The magnetization curve of the spin-(3/2, ½, ½) Heisenberg bond-alternating diamond chain

Each cell n ∈ ℤ has spins aₙ, bₙ and cₙ of lengths 3/2, ½ and ½ (ħ = 1), and

H = H₀ − h Sᶻ_total, with H₀ = Σₙ [aₙ·bₙ + aₙ·cₙ + 2 (bₙ·aₙ₊₁ + cₙ·aₙ₊₁) + 0.5 bₙ·cₙ].

Bound M, the ground state's Sᶻ per cell, for h ≥ 0.

Bounds on energies, M and h are rounded outwards (lower ones down, upper ones up). Widths come from the printed bounds.

Let e(h) be the ground-state energy per cell. At h = 2.4, the translates of

K = a₂·b₂ + a₂·c₂ + 1.1 b₁·a₂ + 0.9 b₂·a₃ + 1.1 c₁·a₂ + 0.9 c₂·a₃ + 0.25 b₁·c₁ + 0.25 b₂·c₂ − 1.9 aᶻ₂ − 0.5 aᶻ₃ − 1.35 bᶻ₁ − 1.05 bᶻ₂ − 1.35 cᶻ₁ − 1.05 cᶻ₂

add up to H. The lowest sectors of K begin at −6.554 for total Sᶻ = 0 (52 states), −7.227 for 1 (46), −7.209 for 2 (32) and −6.347 for 3 (17). So e(2.4) ≥ −7.227.

Below, L ≤ e comes in the same way from clusters of up to nine spins, with optimized weights. These are separate certificates, which are not printed, and L(2.4) = −7.104 improves on the bound from K. A matrix-product state with ⟨H₀⟩ ≤ ε and magnetization m (both rounded safely) gives e ≤ U = ε − hm, rounded up. Reversing all spins shows that M ≥ 0 for h > 0. A ground state at h is a trial state at h′, so (h′ − h)M ≤ U(h) − L(h′), and the best h′ on each side gives the last column. A cluster certificate proves M = 2.5 for h > 7.501.

h | ε | m | U | L | proved M
0 | −5.8501 | 0.5 | −5.8501 | −5.924 | within ±0.53
0.6 | −5.8501 | 0.5 | −6.1501 | −6.195 | 0.37 to 0.53
1.2 | −5.8501 | 0.5 | −6.4501 | −6.495 | 0.43 to 0.55
1.8 | −5.8501 | 0.5 | −6.7501 | −6.796 | 0.46 to 0.59
2.4 | −5.8501 | 0.5 | −7.0501 | −7.104 | 0.47 to 0.72
3 | −5.2799 | 0.7064 | −7.3991 | −7.479 | 0.50 to 0.97
3.6 | −4.6054 | 0.9109 | −7.8846 | −7.977 | 0.67 to 1.18
4.2 | −3.7903 | 1.1197 | −8.493 | −8.588 | 0.86 to 1.35
4.8 | −2.8051 | 1.3385 | −9.2299 | −9.3 | 1.06 to 1.58
5.4 | −1.9973 | 1.5 | −10.0973 | −10.177 | 1.32 to 1.73
6 | −0.6288 | 1.7405 | −11.0718 | −11.133 | 1.49 to 1.94
6.6 | 0.7697 | 1.9625 | −12.1828 | −12.233 | 1.74 to 2.16
7.2 | 2.4978 | 2.2124 | −13.4314 | −13.47501 | 1.99 to 2.41
7.8 | 4.625 | 2.5 | −14.875 | −14.875 | 2.5

The trial energy −5.8501 − 0.5h exceeds L(0) by at most 0.0739 and L(2.4) by at most 0.0539, so 0.5 − 0.0739/h ≤ M ≤ 0.5 + 0.0539/(2.4 − h) in between. For 0.6 ≤ h ≤ 1.8, this keeps M within 0.37 to 0.59, where 1/2 is 1/5 of saturation. The trial state at h = 0 has, averaged over n, ⟨aᶻₙ⟩ = 1.106, ⟨bᶻₙ⟩ = −0.303, ⟨cᶻₙ⟩ = −0.303, ⟨aₙ·bₙ⟩ = −0.748, ⟨aₙ·cₙ⟩ = −0.748, ⟨bₙ·aₙ₊₁⟩ = −1.120, ⟨cₙ·aₙ₊₁⟩ = −1.120 and ⟨bₙ·cₙ⟩ = 0.250.

At h = 1.2, the rows 0 and 2.4 give (−5.924 + 6.4501)/1.2 ≤ M ≤ (−6.4501 + 7.104)/1.2. That interval depends on the cluster (a run of sites in the order a₁, b₁, c₁, a₂, …) as follows.

best of up to three clusters of each length, by the sum of both L | L(0) | L(2.4) | M(1.2) | width, as a part of saturation | time
a₁…a₂ | −6.034 | −7.607 | 0.34 to 0.97 | 25% | 0.06 s
a₁…b₂ | −6.034 | −7.457 | 0.34 to 0.84 | 20% | 0.1 s
b₁…a₃ | −6.019 | −7.227 | 0.35 to 0.65 | 12% | 0.2 s
a₁…a₃ | −5.935 | −7.16 | 0.42 to 0.60 | 7.2% | 0.8 s
a₁…b₃ | −5.935 | −7.154 | 0.42 to 0.59 | 6.8% | 2 s
first table (up to 9 spins) | −5.924 | −7.104 | 0.43 to 0.55 | 4.8% | 3 s

The rounded table can't prove an exactly flat plateau, but it limits how wide one can be. A state of magnetization M has ⟨H₀⟩ ≥ L + hM for every row of the first table. To be a ground state it must lie at or below every trial energy, which is possible only between the fields listed here for chosen values of M.

M | ⟨H₀⟩ ≥ | lowest h | highest h
1/2 | −5.895 | 0 | (−5.2799 + 5.895)/(0.7064 − 0.5) ≤ 2.99
3/2 | −2.077 | (−2.077 + 2.8051)/(1.5 − 1.3385) ≥ 4.50 | (−0.6288 + 2.077)/(1.7405 − 1.5) ≤ 6.03